Temple's bound with a proved gap for a C₈H₈ non-Kekulé diradical with one square in the Hubbard model

The molecule is C₈H₈, with the SMILES [CH2]C(=C)C1=CC([CH2])=C1. Its eight carbons, numbered in that order, have one π orbital each, and the eight bonds are 1–2–3, 4–5–6–7, 2–4, 4–8 and 6–8. The Hamiltonian is H = −t Σ hᵢⱼ + U Σ nᵢ↑nᵢ↓, where hᵢⱼ = Σσ (c†ᵢσ cⱼσ + h.c.) hops along a bond. Here t = 1 and U = 0.75, so energies are in units of t.

With eight π electrons and total spin 0, this finite lattice model has 1,764 multiplets, with energies E₀ ≤ E₁ ≤ …. We bound E₀ from both sides, using only products of the Hamiltonian with vectors.

Bounds are rounded outwards: lower ones (including Temple's ρ) down, and upper ones (the mean energies) up. Differences and percentages come from the printed numbers.

Temple's inequality says that a state with mean energy m and variance σ² gives E₀ ≥ m − σ²/(ρ − m), provided that m < ρ ≤ E₁. It follows from ⟨(H − E₀)(H − ρ)⟩ ≥ 0. A Ritz value for E₁ is an upper bound, so it can't serve as ρ. But the repulsion is positive, so no level Eⱼ falls as U grows, and at U = 0 all are known. The Hückel levels are ±2.3073, ±1.5356, ±0.5645 and 0 (twice). Listing their occupations from the lowest up, the free singlets begin:

level | occupations | energy
E₀–E₂ | 22211, 2222, 22202 | −8.8148
E₃–E₆ | 222101, 222011, 22112, … | −8.2503
E₇–E₁₂ | 222002, 221111, 221201, … | −7.6858
E₁₃–E₁₆ | 2221001, 2220101, 21212, … | −7.2792
E₁₇–E₂₀ | 221102, 221012, 220121, … | −7.1213
E₂₁–E₃₀ | 2220011, 2211101, 2212001, … | −6.7147

The free E₁ gives ρ = −8.815, but at U = 0.75 the best trial state has m = −7.596202, which is above it. So start from E₂₁ ≥ −6.715 and raise U in steps, with the start and the steps planned from the numerical low spectrum up to the final U. Eⱼ ≥ x means that at most j levels lie below x, so finding i of them in a window under x leaves at most j − i below the window, there and at all larger U. Residuals verify each value to 10⁻⁴ (0.03 s in all, without the planning).

U | known | eigenvalues found below that | conclusion
0.15 | E₂₁ ≥ −6.715 | −6.8038, −6.8088, −6.8195, −6.8345, −6.9464, −6.9589, −6.9629, −7.0093 | E₁₃ ≥ −7.010
0.25 | E₁₃ ≥ −7.010 | −7.0401, −7.0702, −7.1125, −7.1428, −7.1989, −7.2592 | E₇ ≥ −7.260
0.45 | E₇ ≥ −7.260 | −7.3211, −7.3327, −7.3629, −7.4072 | E₃ ≥ −7.408
0.65 | E₃ ≥ −7.408 | −7.4154, −7.425902 | E₁ ≥ −7.427

So ρ = −7.427 is valid at U = 0.75, whereas such a chain from E₁₃ or E₁₇ is estimated to end near −7.63. The trial states are Lanczos vectors grown from the best combination of the three lowest free singlets, which has Σ⟨nᵢ↑nᵢ↓⟩ = 1.750, and so m ≈ −8.8148 + 0.75×1.750. The tridiagonal matrix begins with −7.50, −2.74, −1.72, 0.36, 1.70 on its diagonal and 0.60, 2.22, 2.71, 3.84 beside it. Lehmann's bound is Temple's for the vector of the same Krylov space that makes it highest. Widths are shares of the 0.0942 that m gains in all.

Lanczos steps | m ≥ E₀ | σ² | ρ − m | Temple | width | Lehmann | width
0 | −7.502 | 0.355 | 0.075 | −12.3 | 5093% | −12.3 | 5093%
1 | −7.575 | 0.0735 | 0.148 | −8.08 | 536% | −8.00 | 451%
2 | −7.5906 | 0.0225 | 0.1636 | −7.73 | 148% | −7.70 | 116%
3 | −7.594 | 0.00795 | 0.167 | −7.642 | 51% | −7.626 | 34%
4 | −7.595 | 0.00311 | 0.168 | −7.614 | 20% | −7.607 | 13%
6 | −7.5960 | 0.000771 | 0.1690 | −7.6006 | 4.9% | −7.5985 | 2.7%
8 | −7.5961828 | 0.000113 | 0.1691828 | −7.59686 | 0.72% | −7.59660 | 0.44%
10 | −7.596202 | 0.0000063 | 0.169202 | −7.596240 | 0.040% | −7.596230 | 0.030%

Taking E₀ ≈ −7.596202, after two steps the upper bound is off by 0.0056 and Temple's by 0.13. The inequality allows the admixed states to sit at ρ, 0.169 above E₀, while their typical excitation energy σ²/(m − E₀) is 0.0225/0.0056 ≈ 4.0. The numerical E₁ ≈ −7.226 in place of ρ would narrow Temple's last bracket by a factor of 2.19. Temple's last bound is −7.596240, and Lehmann's best gives −7.596230 ≤ E₀ ≤ −7.596202. This singlet is nondegenerate, with the next at least 0.169202 higher.